Symmetry sectors of the t–J model on two triangles that share a side

The bonds ⟨ij⟩ are 1–2, 1–3, 2–3, 2–4, 3–4. N electrons, at most one to a site, hop with amplitude −t and interact by Σ J(Sᵢ·Sⱼ − nᵢnⱼ/4). Enclose the lowest eigenvalue E₀, and find its symmetry, for
  (a) N = 2; t = −1; J = 6
  (b) N = 2; t = 1; J = 6
  (c) N = 2; t = 1; J = 6 on 2–3 and 4 elsewhere
  (d) N = 2; t = −1; J = 1 on 2–3 and 4 elsewhere

Bounds are rounded outwards (lower ones down, upper ones up), and the distance from E₀ to the levels of any other sector is rounded down.

(a) Label an empty site 0, and order the creation operators by site, ↑ before ↓. A symmetry relabels them, and reordering gives a sign. Take Sᶻ = 0, which every multiplet has. Split the 12 states by their signs under the site swap (1 4)(2 3), the site swap (1 4) and ↑ ↔ ↓. In a sector, the amplitudes of a few configurations fix the rest, and each row below gives Hψ at one of them.

Sector (+ + +), on ↑↓00: one level, 1.

Sector (+ + −), on ↑↓00, ↑00↓, 0↑↓0: [[−5, 1, 1], [4, 0, 0], [4, 0, −6]]. Its characteristic polynomial is x³ + 11x² + 22x − 24 = (x + 4)(x² + 7x − 6). The lowest root is −7/2 − √73/2 ≈ −7.7720.

Sector (+ − +), on ↑↓00: one level, −1.

Sector (+ − −), on ↑↓00: one level, −7.

Sector (− + +), on ↑↓00, 0↑↓0: [[−1, −1], [−4, 0]]. Each diagonal entry, less the sizes of the rest of its row, gives the start of a Gershgorin disc: −2, −4. So no level is below −4.

Sector (− + −), on ↑↓00: one level, −7.

Sector (− − +), on ↑↓00, ↑00↓: [[1, 1], [4, 0]]. Gershgorin's discs start at 0, −4. So no level is below −4.

Sector (− − −), on ↑↓00: one level, −5.

So E₀ = −7/2 − √73/2 ≈ −7.7720, in sector (+ + −). Every level of the other sectors is at least 0.77 higher. Under ↑ ↔ ↓, total spin S has the sign (−1)^(N/2 − S), and only S = 0 and 1 occur. The spin is 0.

(b) Split the 12 states by their signs under the site swap (1 4)(2 3), the site swap (1 4) and ↑ ↔ ↓.

Sector (+ + +), on ↑↓00: one level, −1.

Sector (+ + −), on ↑↓00, ↑00↓, 0↑↓0: [[−7, −1, −1], [−4, 0, 0], [−4, 0, −6]]. Its polynomial is x³ + 13x² + 34x − 24. At x = −8.86 − u, it is −(u³ + 13.58u² + 39.1388u + 0.251…), which has no zero for u ≥ 0, and at x = −8.85 it has the other sign, about 0.14. So the lowest root lies between −8.86 and −8.85.

Sector (+ − +), on ↑↓00: one level, 1.

Sector (+ − −), on ↑↓00: one level, −5.

Sector (− + +), on ↑↓00, 0↑↓0: [[1, 1], [4, 0]]. Gershgorin's discs start at 0, −4. So no level is below −4.

Sector (− + −), on ↑↓00: one level, −5.

Sector (− − +), on ↑↓00, ↑00↓: [[−1, −1], [−4, 0]]. Gershgorin's discs start at −2, −4. So no level is below −4.

Sector (− − −), on ↑↓00: one level, −7.

So −8.86 ≤ E₀ ≤ −8.85, in sector (+ + −). Every level of the other sectors is at least 1.85 higher. The spin is 0.

(c) Split the 12 states by their signs under the site swap (1 4)(2 3), the site swap (1 4) and ↑ ↔ ↓.

Sector (+ + +), on ↑↓00: one level, −1.

Sector (+ + −), on ↑↓00, ↑00↓, 0↑↓0: [[−5, −1, −1], [−4, 0, 0], [−4, 0, −6]]. Its polynomial is x³ + 11x² + 22x − 24 = (x + 4)(x² + 7x − 6). The lowest root is −7/2 − √73/2 ≈ −7.7720.

Sector (+ − +), on ↑↓00: one level, 1.

Sector (+ − −), on ↑↓00: one level, −3.

Sector (− + +), on ↑↓00, 0↑↓0: [[1, 1], [4, 0]]. Gershgorin's discs start at 0, −4. So no level is below −4.

Sector (− + −), on ↑↓00: one level, −3.

Sector (− − +), on ↑↓00, ↑00↓: [[−1, −1], [−4, 0]]. Gershgorin's discs start at −2, −4. So no level is below −4.

Sector (− − −), on ↑↓00: one level, −5.

So E₀ = −7/2 − √73/2 ≈ −7.7720, in sector (+ + −). Every level of the other sectors is at least 2.77 higher. The spin is 0.

(d) Split the 12 states by their signs under the site swap (1 4)(2 3), the site swap (1 4) and ↑ ↔ ↓.

Sector (+ + +), on ↑↓00: one level, 1.

Sector (+ + −), on ↑↓00, ↑00↓, 0↑↓0: [[−3, 1, 1], [4, 0, 0], [4, 0, −1]]. Its polynomial is x³ + 4x² − 5x − 4. At x = −4.86 − u, it is −(u³ + 10.58u² + 26.9788u + 0.0128…), and at x = −4.85 it is about 0.26. So the lowest root lies between −4.86 and −4.85.

Sector (+ − +), on ↑↓00: one level, −1.

Sector (+ − −), on ↑↓00: one level, −5.

Sector (− + +), on ↑↓00, 0↑↓0: [[−1, −1], [−4, 0]]. Gershgorin's discs start at −2, −4. So no level is below −4.

Sector (− + −), on ↑↓00: one level, −5.

Sector (− − +), on ↑↓00, ↑00↓: [[1, 1], [4, 0]]. Gershgorin's discs start at 0, −4. So no level is below −4.

Sector (− − −), on ↑↓00: one level, −3.

So E₀ = −5, in sectors (+ − −) and (− + −). Every level of the other sectors is at least 0.14 higher. A bound from the fully symmetric sector alone would have been false.